A ring of 24 squares around 1/2 of a flux quantum

· A B · · ·
C D E F G H
I J ○ ○ K ·
L M ○ N O ·
P Q R S T ·
· U V W X ·

A flux f = 1/2 threads the hole ○, and the lettered unit squares are field-free, with Neumann walls. Bound the lowest eigenvalue λ₁ of the continuum magnetic Laplacian.

Bounds, including those on the difference between two levels, are rounded outwards (lower ones down, upper ones up). Gaps and that difference come from the printed bounds.

For an upper bound, let ψ have constant modulus, and let its phase change only across the strips from the hole to the outside: F and K of length 1; BE, IJ, LM, NO and RV of length 2; NSW of length 3. They cross at right angles in N, and add like resistors, to Σ1/length = 29/6, so λ₁ ≤ π²/(24×29/6) ≤ 0.0851.

From below, split ψ into its means on the squares and a remainder, which costs at least π². That gives 1/λ₁ ≤ 1/a + 1/π², where a is the lowest level of the squares' graph Laplacian, with the phase π on QR and UV. Less 0.0353, that matrix has these Gaussian pivots:

square | neighbours | diagonal | pivot
A | B D | 1.9647 | 1.965
B | A E | 1.9647 | 1.456
C | D I | 1.9647 | 1.965
D | A C E J | 3.9647 | 2.769
E | B D F | 2.9647 | 1.620
F | E G | 1.9647 | 1.347
G | F H K | 2.9647 | 2.223
H | G | 0.9647 | 0.515
I | C J L | 2.9647 | 2.296
J | D I M | 2.9647 | 1.595
K | G O | 1.9647 | 1.080
L | I M P | 2.9647 | 2.308
M | J L Q | 2.9647 | 1.495
N | O S | 1.9647 | 1.965
O | K N T | 2.9647 | 1.494
P | L Q | 1.9647 | 1.281
Q | M P R U | 3.9647 | 1.726
R | Q S V | 2.9647 | 2.385
S | N R T W | 3.9647 | 2.903
T | O S X | 2.9647 | 1.669
U | Q V | 1.9647 | 1.232
V | R U W | 2.9647 | 1.190
W | S V X | 2.9647 | 1.258
X | T W | 1.9647 | 0.00089

All 24 are positive, so a > 0.0353 and λ₁ ≥ 0.0351. On Crouzeix–Raviart triangles of diameter h:

h | edges | Liu's bound | linear Ritz | gap/Ritz | time
1 | 160 | 0.0385 | 0.0486 | 21% | 30 ms
1/2 | 608 | 0.0410 | 0.0451 | 9.1% | 40 ms
1/4 | 2368 | 0.0421 | 0.0438 | 3.9% | 60 ms
1/8 | 9344 | 0.04260 | 0.04324 | 1.5% | 0.3 s

Given Liu's bound on a higher level, Lehmann–Goerisch with quartic elements encloses two.

f | graph bound | given | λ₁ | λ₂ | strips' bound
1/16 | 0.000733 | λ₃ ≥ 0.258 | 0.0008762 to 0.0008764 | 0.1836 to 0.1837 | π²/7424 ≤ 0.00133
1/8 | 0.00291 | λ₃ ≥ 0.278 | 0.003495 to 0.003496 | 0.1664 to 0.1665 | π²/1856 ≤ 0.00532
1/4 | 0.0114 | λ₃ ≥ 0.325 | 0.01379 to 0.01380 | 0.1281 to 0.1282 | π²/464 ≤ 0.0213
3/8 | 0.0247 | λ₃ ≥ 0.37 | 0.02983 to 0.02985 | 0.09389 to 0.09390 | 9π²/1856 ≤ 0.0479
7/16 | 0.0316 | λ₃ ≥ 0.386 | 0.03842 to 0.03843 | 0.08064 to 0.08066 | 49π²/7424 ≤ 0.0652
1/2 | 0.0351 | λ₃ ≥ 0.393 | 0.04291 to 0.04292 | 0.07459 to 0.07460 | π²/116 ≤ 0.0851

At f = 1/2 they avoid crossing by 0.0316 to 0.0317, and the lower quartic state has these probabilities, in percent and uncertified:

  · 3.3 2.5   ·   ·   ·
4.7 3.8 2.1 0.4 0.1 0.1
5.4 5.0   ○   ○ 0.9   ·
6.1 6.0   ○ 3.9 2.9   ·
6.6 6.5 6.0 5.1 4.5   ·
  · 6.7 6.3 5.7 5.4   ·